Delsarte–Yudin and Cohn–Woo three-point bounds for 47 particles on the sphere S⁷ with the inverse-cube repulsion 1/r³

N = 47 classical particles lie on the unit sphere in ℝ⁸, and r is the chord between two. The energy E sums 1/r³ over all 1081 pairs, and E₀ is its minimum.

Bounds are rounded outwards (lower ones down, upper ones up). The percentages that pairs and triples leave or close come from the printed bounds.

With t = x·y = 1 − r²/2, a pair has f(t) = 1/(2 − 2t)^(3/2). The zonal polynomials of S⁷ are P₁ = t, P₂ = (8t² − 1)/7, P₃ = (10t³ − 3t)/7, P₄ = (40t⁴ − 20t² + 1)/21, P₅ = (56t⁵ − 40t³ + 5t)/21, … By the addition theorem, each structure factor S_k = 1 + (2/47) Σ_pairs P_k(t) is a sum of squares. For h = Σ c_k P_k,
E = 1104.5 c₀ − 23.5 h(1) + Σ_pairs (f − h) + 23.5 Σ_(k≥1) c_k S_k,
so E₀ ≥ 1104.5 c₀ − 23.5 h(1) if h ≤ f and c₁, c₂, … ≥ 0.

Where should h touch f? The uniform moments are ⟨t^j⟩ = 0, 1/8, 0, 3/80, 0, … If S₁ to S_m vanished, a particle's 46 partners would have Σ t^j = 47⟨t^j⟩ − 1 = −1, 39/8, −1, 61/80, −1, … up to j = m. Rule m, the Gauss or Radau quadrature for these sums, puts w partners at each root t of a polynomial. As f's derivatives are nonnegative, its Hermite interpolant there is an h ≤ f. Each has c_k ≥ 0, and proves E₀ ≥ 23.5 Σ w f. The last column is the rule's own 1 + Σ w P_(m+1)(t), which no real configuration can make negative. All entries are calculated from the unrounded t and w.
m | polynomial | t (w) | f(t) | lower bound | S_(m+1)
1 | 46t + 1 | −0.022 (46) | 0.3423 | 370.0 | −5.5
2 | (t + 1)(360t − 31) | −1 (4.57), 0.086 (41.43) | 0.1250, 0.4047 | 407.4 | −5.1
3 | 304t² + 56t − 31 | −0.424 (18.13), 0.240 (27.87) | 0.2080, 0.5339 | 438.26 | −0.15
4 | (t + 1)(310t² + 50t − 31) | −1 (0.15), −0.407 (18.55), 0.246 (27.29) | 0.1250, 0.2118, 0.5397 | 438.95 | 1.8
At m = 5, 30t³ + 280t² + 47t − 28 has a root outside (−1, 1). Rule 4 has S₆ = 2.0, S₇ = 0.23, S₈ = 0.78, S₉ = 1.1, S₁₀ = 1.3, and nothing negative up to k = 18, so by duality those degrees add nothing.

For an explicit h of degree 4, round the nodes to −1, −0.4, −0.4, 0.2, 0.2 (doubled where h is tangent). Calculated unrounded and shown to 5 decimals, f's divided differences are
order 0: 0.125, 0.21343, 0.21343, 0.49411, 0.49411
order 1: 0.14739, 0.22868, 0.46779, 0.92645
order 2: 0.13548, 0.39851, 0.76444
order 3: 0.21919, 0.60987
order 4: 0.32557
h = 0.125 + 0.14739(t + 1) + 0.13548(t + 1)(t + 0.4) + 0.21919(t + 1)(t + 0.4)² + 0.32557(t + 1)(t + 0.4)²(t − 0.2)
= 0.35124 + 0.53707t + 0.72537t² + 0.7401t³ + 0.32557t⁴
= 0.45411 + 0.7591 P₁ + 0.77713 P₂ + 0.51807 P₃ + 0.17092 P₄.
Here f − h = (t + 1)(t + 0.4)²(t − 0.2)² f⁽⁵⁾(ξ)/120 ≥ 0, h(1) = 2.6793 and E₀ ≥ 438.6.

Could real particles follow rule 4? Call its shells A, B, C. The polynomials ℓ_a = Σ ℓ_ak P_k that are 1 on shell a and 0 on the others are 0.0338 + 0.2183 P₁ + 1.1845 P₂, 0.3119 − 1.9488 P₁ − 2.2607 P₂, 0.6543 + 1.7305 P₁ + 1.0762 P₂. Sums of their products would be uniform averages, so a pair in shell c, at t, would carry 47 Σ ℓ_ak ℓ_bk P_k(t)/n_k − ℓ_a(1)δ_bc − ℓ_b(1)δ_ac triangles with the other sides a and b, where n_k = 1, 8, 35 counts harmonics. The table uses the unrounded t and ℓ, and takes each triangle on one of its sides.
ab on c | Gram determinant | count
AA on A | −4 | −1.216
AB on A | −1.98 | 3.298
AC on A | −0.569 | −2.928
BB on A | −0.663 | −10.879
BC on A | −0.026 | 26.136
CC on A | −0.241 | 4.084
BB on B | 0.368 | 3.604
BC on B | 0.69 | 14.041
CC on B | 0.664 | 13.033
CC on C | 0.849 | 17.407
The count is negative for AA on A, AC on A and BB on A. The count is positive, although a negative determinant forbids the triangle, for AB on A, BC on A and CC on A.

For three distinct particles x, y, z let u = x·y, v = x·z, p = y·z − uv and q = (1 − u²)(1 − v²). The zonal polynomials of the azimuths about x become Q₀ = 1, Q₁ = p, Q₂ = (7p² − q)/6, Q₃ = (3p³ − pq)/2, Q₄ = (33p⁴ − 18p²q + q²)/16, Q₅ = (143p⁵ − 110p³q + 15pq²)/48, … Averaged over triples, M_k[i, j] = 45⟨u^i v^j Q_k⟩ + ⟨u^(i+j) (1 − u²)^k⟩ is positive semidefinite, by the same addition theorem, and the Gram determinant requires q ≥ p². A semidefinite program adds this up to total degree D, and interval arithmetic verifies its bound.
D | moments | nearest shells t (w) with w > 0.06, uncertified | lower bound | seconds
8 | 40 | −1 (0.1), −0.79 (0.2), −0.4 (18.4), 0.25 (27.2) | 439.09 | 0.4
10 | 66 | −0.78 (0.4), −0.41 (17), −0.21 (1.6), 0.25 (26.9) | 439.23 | 1.4
12 | 101 | −0.84 (0.1), −0.5 (7.3), −0.34 (11.5), 0.07 (1.3), 0.25 (25.8) | 439.35 | 2.1
14 | 146 | −0.53 (4.4), −0.38 (12.6), −0.21 (2.1), 0.2 (8.9), 0.27 (18) | 439.39 | 11
16 | 203 | …, −0.41 (6.4), −0.3 (7.3), 0.17 (3.2), 0.25 (22.4), 0.32 (1.3) | 439.40 | 23

The best of 1000 numerical descents has, numerically, 25 kinds of site, with t from −0.718 to 0.441. Its verified energy gives 439.40 ≤ E₀ ≤ 441.38. Random positions average 559.3, so the correlation energy (the amount that the upper bound saves) is 117.9. Pairs alone leave 2.1% of the correlation energy. Triples close 5.8% of that at D = 8, 11.5% at D = 10, 16.5% at D = 12, 18.1% at D = 14 and 18.5% at D = 16, leaving 1.7%.

At D = 10 the gain over pairs (uncertified) falls to 78% without M₀, 19% without M₁, 42% without M₂ and 35% without M₃. It stays above 95% without any one of q ≥ p², M₄ and M₅. At D = 16, S₁ to S₆ are 0, 0.00017, 0, 0.0090, 1.9, 1.7 in the relaxed optimum (where 0 means under 10⁻⁴) and 1.8×10⁻⁶, 0.0019, 0.038, 0.11, 1.8, 1.5 in the trial. On the trial, the certificate's slack comes from M₃ (35%), penalized triangles (22%), M₂ (15%), M₁ (13%), M₀ (9%), M₄ (6%) and smaller terms (under 1%). No pair's slack can exceed the gap, so interval bounds on it show that a ground state has every r ≥ 0.42.